Is there a complete gap above band 1 of a centred rectangular lattice with plane group c2mm?

An atom in the infinite continuum has H = −∇² + V with

V = 1.5 cos x cos y.

The coordinates are the phases bᵢ·r of the conventional cell's reciprocal basis, so ∇² = ∂x² + 0.75∂y², with energies in units of ħ²b₁²/2m. Reciprocal vectors G = (h, j) have integer entries with h + j even, and |G|² = h² + 0.75j². Bound Δ = min E₂(k) − max E₁(k), over the whole Brillouin zone of the primitive cell.

Bounds are rounded outwards (lower ones down, upper ones up), and squared distances are rounded up. Percentages and bounds on Δ come from the printed numbers, unless marked “before rounding” or “by slope”.

Term by term, V ≥ v = −(1.5×1) = −1.5. Treated as separate oscillators (uncertified), the wells give Δ ≈ 1.5.

well at (in units of π) | per primitive cell | V | curvatures κ | quanta √(2κ) | lowest level
(0, 1) | 1 | −1.50 | 1.13, 1.50 | 1.50, 1.73 | 0.12

Symmetry and time reversal leave 1/4 of the zone, a quadrilateral with corners Γ = (0, 0), (0, 1), (7/8, 0) and (1/8, 1), where |k|² ≤ 49/64. Plane waves up to a cutoff give upper bounds. On the rest H(k) ≥ d(G) = (|G| − |k|max)² − 1.5. If every d exceeds 1.6, subtracting Σ V|G⟩⟨G|V/(d − 1.6) over them (Schur) gives a lower matrix, whose levels below 1.6 are lower bounds at every k. Where a coarse search puts the edges, the two matrices give:

G² up to | waves | least d | E₁ at (0, 1) | E₂ at (1/2, 1/2)
4 | 9 | (√7 − 0.875)² − 1.5 ≈ 1.64 | [−3.132, 0.077] | [−2.129, 0.639]
12 | 23 | (√15.75 − 0.875)² − 1.5 ≈ 8.1 | [0.04113, 0.04135] | [0.61380, 0.61397]
27 | 47 | (√27.75 − 0.875)² − 1.5 ≈ 17.8 | [0.041217, 0.041218] | [0.613860, 0.613861]

With 47 waves, the symmetry points and corners show that Δ ≤ 0.614 − 0.041 = 0.573:

k | levels for V = 0 | E₁ | E₂
Γ | 0, 7/4 (×4) | [−0.300, −0.299] | [1.525, 1.526]
(1/2, 1/2) | 7/16 (×2) | [−0.126, −0.125] | [0.613, 0.614]
(0, 1) | 3/4 (×2) | [0.041, 0.042] | [0.663, 0.664]
(7/8, 0) | 0.77 (×3) | [0.026, 0.027] | [0.678, 0.679]

In between, use that H(k) − |k|² is affine in k. Cut the domain into six cells and freeze the lowest state of each centre. Its energy is at least E₁ and convex in k, so the corners prove E₁ ≤ 0.191, as the worst cell keeps the better bound that the same test gave on a larger cell, from which it was cut:

corners | top Ritz value there | bound kept from a larger cell
Γ, (0, 1), (1/16, 1/2) | −0.224, 0.266, −0.164 | 0.191 on Γ, (0, 1), (1/8, 1)
Γ, (7/16, 0), (1/2, 1/2) | −0.244, −0.163, 0.015 | –
Γ, (1/2, 1/2), (1/16, 1/2) | −0.246, 0.016, −0.153 | –
(1/16, 1/2), (0, 1), (1/8, 1) | −0.047, 0.097, 0.088 | –
(1/16, 1/2), (1/2, 1/2), (1/8, 1) | −0.089, −0.068, 0.147 | –
(7/16, 0), (7/8, 0), (1/2, 1/2) | −0.111, 0.132, −0.057 | –

For E₂, cut the domain afresh, and in each cell add to the lower matrix a large multiple of the projector on the centre's lowest state. That has rank one, so the least eigenvalue μ is still at most E₂. For any point c, μ − |k − c|² is concave in k, so its least value at the corners bounds the whole cell. With rounded entries this gives E₂ ≥ 0.496, as the worst cell keeps the better bound that the same test gave on a larger cell, from which it was cut:

corners | μ there | c | squared distance to c | least difference | bound kept from a larger cell
Γ, (0, 1), (1/8, 1) | 1.361, 0.531, 0.534 | (0.05, 1) | 0.753, 0.003, 0.006 | 0.528 | –
Γ, (1/4, 1/4), (1/16, 1/2) | 1.511, 0.922, 0.925 | (0.16, 0.37) | 0.129, 0.019, 0.023 | 0.902 | –
Γ, (7/16, 0), (1/2, 1/2) | 1.509, 0.959, 0.477 | (1/2, 1/2) | 0.438, 0.192, 0 | 0.477 | 0.496 on Γ, (7/8, 0), (1/2, 1/2)
(1/16, 1/2), (1/2, 1/2), (1/8, 1) | 0.867, 0.594, 0.568 | (0.3, 0.77) | 0.112, 0.095, 0.071 | 0.497 | –
(1/4, 1/4), (1/2, 1/2), (1/16, 1/2) | 0.913, 0.535, 0.931 | (1/2, 1/2) | 0.110, 0, 0.192 | 0.535 | –
(7/16, 0), (7/8, 0), (1/2, 1/2) | 0.925, 0.653, 0.579 | (0.65, 0.31) | 0.118, 0.123, 0.050 | 0.529 | –

Conversely, E₁ ≥ 0.04121759 at (0, 1) and E₂ ≤ 0.61386080 at (1/2, 1/2), so Δ ≤ 0.57264321. The slack is the distance to that, as a share of its size. Now bisect the worst cell repeatedly, each half keeping its parent's bound if that is better. Here the corner values and distances aren't rounded. For comparison, the last column uses only that √(E + 1.5) has slope at most 1 in k, with at least as many cells.

cells | max E₁ ≤ | min E₂ ≥ | Δ ≥ | slack | time | Δ ≥, by slope
2 + 2 | 0.296 | 0.210 | −0.086 | 115% | 15 ms | −2.342
6 + 6 | 0.191 | 0.496 | 0.305 | 47% | 69 ms | −1.225
24 + 24 | 0.057 | 0.602 | 0.545 | 4.8% | 0.3 s | −0.159
100 + 100 | 0.04121771 | 0.61386015 | 0.57264244 | 0.00013% | 1.2 s | 0.331

So 0.57264244 ≤ Δ ≤ 0.57264321, and the gap is complete. Before rounding, the cutoff's uncertainty in the two levels behind the upper bound makes up 25% of this interval. Discarding the cells whose bounds rule them out puts the maximum within 0.00098 of (0, 1) and the minimum within 0.0023 of (1/2, 1/2), up to symmetry, so the gap is indirect. The oscillator estimate is about 2.6 times the gap.

The same proof at other depths gives:

V scaled by | max E₁ | min E₂ | Δ
0.25 | [0.644, 0.645] | [0.518, 0.519] | [−0.127, −0.125]
0.5 | [0.460, 0.461] | [0.574, 0.575] | [0.113, 0.115]
0.75 | [0.256, 0.257] | [0.605, 0.606] | [0.348, 0.350]
1 | [0.04121759, 0.04121771] | [0.61386015, 0.61386080] | [0.57264244, 0.57264321]

The gap opens between 0.25 and 0.5 times this depth.